A screened interlayer exciton

For layers 3 apart with screening length r₀ = 10, the attraction is modelled as v = ∫₀^∞ e^(−t) dt/√(r² + 9 + 100t²). In excitonic units the relative motion in the continuum plane has H = −½∇² + V, with V = −v. Enclose E, the lowest level with angular momentum m = 1.

Bounds are rounded outwards (lower ones down, upper ones up), and coefficients so as to lower each tangent and raise the parabola. Gaps and percentages come from the printed numbers.

On radial functions, with measure r dr, H = −½(d²/dr² + (1/r)d/dr) + 0.5/r² + V. Near 0, v ≈ 0.1565, and far out v ≈ 1/r − 104.5/r³. Since V ≥ −1/r, the Coulomb level with no nodes, n = 3/2, gives E ≥ −1²/(2·1.5²) = −2/9. V is convex in 1/r, so it lies above its tangent at r = 6.7, −0.0423 − 0.3421/r. Hence E ≥ −0.0423 − 0.3421²/(2·1.5²) ≥ −0.0684. V is concave in r², so it lies below the parabola −0.1031 + 0.0003066r² that touches at r = 9. Its frequency is ω = √0.0006132, so E ≤ −0.1031 + 2ω ≤ −0.0535.

The positive function ψ = r (r + 4.8)^(1.68) exp(−0.35026r) has
  Hψ/ψ = V − 0.0613410338 + 0.00039/r + 1.1134368/(r + 4.8) − 0.5712/(r + 4.8)².
Interval arithmetic shows that this exceeds −0.0623 everywhere, so by Barta's theorem E does too.
Some values, each from the unrounded v:
r | r·v | V | tangent | parabola | Hψ/ψ
0.3 | 0.0468 | −0.156 | −1.18 | −0.103 | −0.0198
0.9 | 0.138 | −0.153 | −0.422 | −0.103 | −0.0363
2 | 0.285 | −0.142 | −0.213 | −0.102 | −0.0520
4 | 0.474 | −0.118 | −0.128 | −0.0982 | −0.0605
7 | 0.637 | −0.0910 | −0.0912 | −0.0881 | −0.0621
9 | 0.705 | −0.0783 | −0.0803 | −0.0783 | −0.0619
10 | 0.732 | −0.0732 | −0.0765 | −0.0724 | −0.0618
20 | 0.873 | −0.0437 | −0.0594 | 0.0195 | −0.0610
40 | 0.952 | −0.0238 | −0.0509 | 0.387 | −0.0606

Temple's E ≥ ⟨H⟩ − variance/(ρ − ⟨H⟩) needs a floor ρ under all but one level of m = 1. The tangent at r = 12, with n = 5/2, gives −0.01881 − 0.5492²/(2·2.5²) ≥ −0.04294. That is used as ρ. The trial φ = r (1 + 0.29r)exp(−0.29r) has Hφ = r (0.1682 − 0.0121945r)exp(−0.29r) + Vφ, so ⟨H⟩ ≈ 0.021025 − 0.082232 = −0.061207, the first term being kinetic, with variance 9.39e-6. Subtracting 9.39e-6/0.0183 gives E ≥ −0.06173.

Lehmann's and Ritz's bounds from r (1 + αr)exp(−αr), with a geometric sequence of α chosen afresh in each row. The moments (uncertified) are Ritz's, and the variance is that of the mixture with the highest Temple bound. Gaps are relative to the binding at the best upper bound.
functions | first α | ratio | ⟨r⟩ | ⟨v⟩ | variance | lower | upper | gap/binding | seconds, given the α
1 | 0.29 | – | 9.31 | 0.0822 | 9.4e-6 | −0.06173 | −0.06120 | 0.0086 | 0.007
2 | 0.33 | 1.5 | 8.69 | 0.0851 | 1.1e-7 | −0.0614040 | −0.0613989 | 8.3e-5 | 0.009
3 | 0.33 | 1.3 | 8.73 | 0.0849 | 1.2e-8 | −0.06140060 | −0.06139999 | 9.9e-6 | 0.01
5 | 0.3 | 1.2 | 8.72 | 0.0849 | 1.8e-9 | −0.061400317 | −0.061400238 | 1.3e-6 | 0.02
8 | 0.3 | 1.2 | 8.72 | 0.0849 | 3.3e-11 | −0.0614002481 | −0.0614002466 | 2.4e-8 | 0.03

So −0.0614002481 ≤ E ≤ −0.0614002466. Half of the variance comes from r < 6.7 with one function, and from r < 30 with 8. Relative to the binding energy, the earlier lower bounds fall short of the best upper one by 262% (Coulomb), 11% (tangent) and 1.5% (Barta).

Varying r₀:
r₀ | tangent | parabola | lower | upper
3.5 | −0.1014 | −0.0763 | −0.089571 | −0.089570
7 | −0.08 | −0.0618 | −0.071419 | −0.071418
10 | −0.0684 | −0.0535 | −0.061401 | −0.061400
14 | −0.0578 | −0.0458 | −0.052208 | −0.052207
28 | −0.03873 | −0.03166 | −0.035497 | −0.035496